Bounds on the width of the lowest band of a planar rotor in the potential −4 cos 2φ − cos 3φ + 20 cos 6φ

A planar rotor has H = (n − g)² + V in units of its rotational constant, with V = −4 cos 2φ − cos 3φ + 20 cos 6φ and n = −i d/dφ on functions of period 2π. A flux of g quanta threads its ring. Bound the width of the lowest band, Δ, which is the ground energy at g = ½ minus that at g = 0.

Bounds, including derived ones, are rounded outwards (lower ones down, upper ones up). The relative width of Δ's interval comes from the printed numbers.

Gauging g away makes ψ periodic at g = 0 and antiperiodic at g = ½. Let E₀ be the lowest periodic level, and E₊ and E₋ the lowest even and odd antiperiodic ones, so that Δ = min(E₊, E₋) − E₀. In z = cos φ, V = 640z⁶ − 960z⁴ − 4z³ + 352z² + 3z − 16. Each of these states has the sign of a known function G, so μₜ = ∫zᵗ Gψ dφ are moments of a positive measure (Handy and Bessis). Write (H − E)Gh = GR, with primes for d/dz. Then ∫GRψ = 0 for h = zᵗ is their recursion, and their Hankel minors are nonnegative.
For E₀, with G = 1 and μ₀ = 1:
  R = (z² − 1)h″ + zh′ + (640z⁶ − 960z⁴ − 4z³ + 352z² + 3z − 16 − E)h
  640μₜ₊₆ − 960μₜ₊₄ − 4μₜ₊₃ + 352μₜ₊₂ + 3μₜ₊₁ + [(t + 4)(t − 4) − E]μₜ − t(t − 1)μₜ₋₂ = 0
  μ₆ = (16 + E − 3μ₁ − 352μ₂ + 4μ₃ + 960μ₄)/640
  μ₇ = (15μ₁ + Eμ₁ − 3μ₂ − 352μ₃ + 4μ₄ + 960μ₅)/640
  μ₈ = (52 + 3E − 9μ₁ − 1032μ₂ + 2Eμ₂ + 6μ₃ + 2176μ₄ + 8μ₅)/1280
  μ₄μ₆ − μ₅² = (16μ₄ + Eμ₄ − 3μ₁μ₄ − 352μ₂μ₄ + 4μ₃μ₄ + 960μ₄² − 640μ₅²)/640 ≥ 0
For E₊, with G = cos(φ/2) and μ₀ = 1:
  R = (z² − 1)h″ + (2z − 1)h′ + (640z⁶ − 960z⁴ − 4z³ + 352z² + 3z − 15.75 − E)h
  640μₜ₊₆ − 960μₜ₊₄ − 4μₜ₊₃ + 352μₜ₊₂ + 3μₜ₊₁ + [0.25(2t + 9)(2t − 7) − E]μₜ − tμₜ₋₁ − t(t − 1)μₜ₋₂ = 0
  μ₆ = (63 + 4E − 12μ₁ − 1408μ₂ + 16μ₃ + 3840μ₄)/2560
  μ₇ = (4 + 55μ₁ + 4Eμ₁ − 12μ₂ − 1408μ₃ + 16μ₄ + 3840μ₅)/2560
  μ₈ = (205 + 12E − 20μ₁ − 4146μ₂ + 8Eμ₂ + 24μ₃ + 8704μ₄ + 32μ₅)/5120
  μ₄μ₆ − μ₅² = (63μ₄ + 4Eμ₄ − 12μ₁μ₄ − 1408μ₂μ₄ + 16μ₃μ₄ + 3840μ₄² − 2560μ₅²)/2560 ≥ 0
For E₋, with G = sin(φ/2) and μ₀ = 1:
  R = (z² − 1)h″ + (2z + 1)h′ + (640z⁶ − 960z⁴ − 4z³ + 352z² + 3z − 15.75 − E)h
  640μₜ₊₆ − 960μₜ₊₄ − 4μₜ₊₃ + 352μₜ₊₂ + 3μₜ₊₁ + [0.25(2t + 9)(2t − 7) − E]μₜ + tμₜ₋₁ − t(t − 1)μₜ₋₂ = 0
  μ₆ = (63 + 4E − 12μ₁ − 1408μ₂ + 16μ₃ + 3840μ₄)/2560
  μ₇ = (−4 + 55μ₁ + 4Eμ₁ − 12μ₂ − 1408μ₃ + 16μ₄ + 3840μ₅)/2560
  μ₈ = (205 + 12E − 52μ₁ − 4146μ₂ + 8Eμ₂ + 24μ₃ + 8704μ₄ + 32μ₅)/5120
  μ₄μ₆ − μ₅² = (63μ₄ + 4Eμ₄ − 12μ₁μ₄ − 1408μ₂μ₄ + 16μ₃μ₄ + 3840μ₄² − 2560μ₅²)/2560 ≥ 0

An h with R > 0 contradicts this, and so excludes E. The table has the best bounds found as more moments are used, each with an exactly checked h. Diagonalization guides the search for E.

moments up to | E₀ | E₊ | E₋ | Δ | seconds
z⁶ | [−22.07, 23.18] | [−21.85, 23.40] | [−21.87, 23.38] | ≤ 45.5 | 0.1
z⁸ | [−21.23, 18.76] | [−21.12, 21.57] | [−21.13, 20.23] | ≤ 41.5 | 0.2
z¹⁰ | [−20.43, 18.41] | [−18.61, 17.55] | [−18.68, 18.78] | ≤ 38.0 | 0.2
z¹² | [−10.70, 1.48] | [−10.78, 2.19] | [−10.74, 2.50] | ≤ 12.9 | 0.2
z¹⁶ | [−9.71, −2.91] | [−9.35, −2.75] | [−9.32, −2.48] | ≤ 6.96 | 0.4
z²⁰ | [−6.86, −6.11] | [−6.86, −6.24] | [−6.70, −6.01] | ≤ 0.62 | 0.4
z²⁴ | [−6.603, −6.47] | [−6.576, −6.535] | [−6.383, −6.342] | ≤ 0.068 | 0.6
z²⁸ | [−6.567, −6.551] | [−6.5599, −6.5511] | [−6.3670, −6.3577] | ≤ 0.0159 | 0.9
z³² | [−6.55929, −6.55893] | [−6.55577, −6.55542] | [−6.36263, −6.36221] | [0.00316, 0.00387] | 1
z⁴⁰ | [−6.5591144, −6.5591116] | [−6.5555947, −6.5555931] | [−6.3624216, −6.3624199] | [0.0035169, 0.0035213] | 2

The last interval for Δ has a width of 0.0013 times its midpoint. At g = ½ the ground state is even about φ = 0 in this gauge, and the first excitation energy lies in [0.1931715, 0.1931748].

The same method gives Δ as the moment of inertia is scaled, with V and the unit of energy kept. The factor 2 is left out, as Δ was not enclosed there, and 3 was not tried.

factor | Δ
0.5 | [0.152950, 0.153012]
1 | [0.0035169, 0.0035213]